Orientation of ²⁰⁵Tl³⁵Cl in 15 kV/cm

Treat ²⁰⁵Tl³⁵Cl as a rigid linear rotor with B = 2.685 GHz. A static field of 15 kV/cm acts on its dipole of 4.77 D (B3LYP/def2-TZVPPD). The coupling is 0.5034 GHz per D·kV/cm. In units of B, rounded, with constants dropped and nuclear spin ignored,

H = J² − 13.4 cos θ,

where θ is the angle between axis and field. The angular momentum J has projection M = 3 on the field. Bound the lowest energy E in this sector, and its ⟨cos θ⟩. All claims are about this model, not about experiment.

Bounds, including derived ones and the tabulated min U and max U, are rounded outwards (lower ones down, upper ones up). Slacks come from the printed numbers.

Put c = cos θ and write the state's θ dependence as (1 − c²)^(3/2)f(c). Then H takes f to −(1 − c²)f″ + 8cf′ + (12 − 13.4c)f. Dropping the derivatives gives E ≥ −1.40, from c = 1. The field-free state f = 1 has ⟨c⟩ = 0 and ⟨c²⟩ = 1/9, so E ≤ 12.000.

For f = exp(∫W dc) the local energy is

U = 12 − 13.4c + 8cW − (1 − c²)(W′ + W²),

and Barta's inequalities put E between its least and greatest values on [−1, 1]. The least is concave in W, so finding a good polynomial W is a convex problem.

W = 1.5 gives U = 9.75 − 1.4c + 2.25c², with minimum 9.532 at c = 0.31.

W = 1.571 − 0.184c gives U ≈ 9.71596 − 0.25387c + 0.77819c² − 0.57813c³ + 0.03386c⁴, with minima 9.6917 at c = 0.21 and 9.6960 at c = 1.

W = 1.58995 − 0.2493c + 0.054c² gives U ≈ 9.721359 + 0.004349c + 0.050376c² − 0.225825c³ + 0.230949c⁴ − 0.026924c⁵ + 0.002916c⁶, with minima 9.72128 at c = −0.03 and 9.72124 at c = 0.57.

In the table, Ritz's upper bound uses a polynomial f of one degree more than W. Degree 25 gives E ≤ 9.72371225, which is 2.28 below the field-free state's energy. Slack is the distance from min U up to that bound, relative to 2.28. The moments are those of the dual optimum, an uncertified distribution on the lowest points of U.

degree of W | min U | slack | max U | Ritz | ⟨c⟩ | ⟨c²⟩ | time
0 | 9.53 | 8.5% | 13.4 | 10.01 | 0.332 | 0.110 | 30 ms
1 | 9.691 | 1.4% | 11.4 | 9.740 | 0.317 | 0.171 | 50 ms
2 | 9.7212 | 0.11% | 10.26 | 9.72415 | 0.314 | 0.181 | 70 ms
3 | 9.72317 | 0.024% | 9.97 | 9.7237183 | 0.314 | 0.181 | 90 ms
5 | 9.723698 | 0.00063% | 9.757 | 9.72371225 | 0.314 | 0.182 | 200 ms
7 | 9.72371178 | 2.1×10⁻⁵% | 9.7276 | 9.72371225 | 0.314 | 0.182 | 300 ms

The state of degree 25 has ⟨c⟩ = 0.314 and ⟨c²⟩ = 0.182. Altogether 9.72371178 ≤ E ≤ 9.72371225, or about 26.11 GHz for ²⁰⁵Tl³⁵Cl. Barta's lower bound is closer than Ritz's upper one at degree 0. The constant W = 13.4/8 would make U flat, and the bound exact, if the cos²θ coupling were W² ≈ 2.81 in place of 0.

E is concave in the coupling x = 13.4 of cos θ, with slope −⟨cos θ⟩. Lower bounds on either side (each from its own W), with the Ritz bound at x (rounded up), therefore enclose the slope. W of degree 0 gives E ≥ 10.44 at x = 10.4 and E ≥ 8.46 at 16.4, so (10.44 − 9.73)/3 ≤ ⟨cos θ⟩ ≤ (9.73 − 8.46)/3, or 0.23 ≤ ⟨cos θ⟩ ≤ 0.43. W of degree 1 gives E ≥ 10.56 at x = 10.4 and E ≥ 8.66 at 16.4, so (10.56 − 9.73)/3 ≤ ⟨cos θ⟩ ≤ (9.73 − 8.66)/3, or 0.276 ≤ ⟨cos θ⟩ ≤ 0.357. W of degree 7 gives E ≥ 9.7268471 at x = 13.39 and E ≥ 9.7205747 at 13.41, so (9.7268471 − 9.7237123)/0.01 ≤ ⟨cos θ⟩ ≤ (9.7237123 − 9.7205747)/0.01, or 0.31348 ≤ ⟨cos θ⟩ ≤ 0.31376. The mean dipole of ²⁰⁵Tl³⁵Cl along the field is between 1.4952 and 1.4967 D.

Gaps and ratios use the printed bounds unless stated. Intermediate decimals and uncertified values are each rounded from full precision. The final lower bound is the table's at degree 7.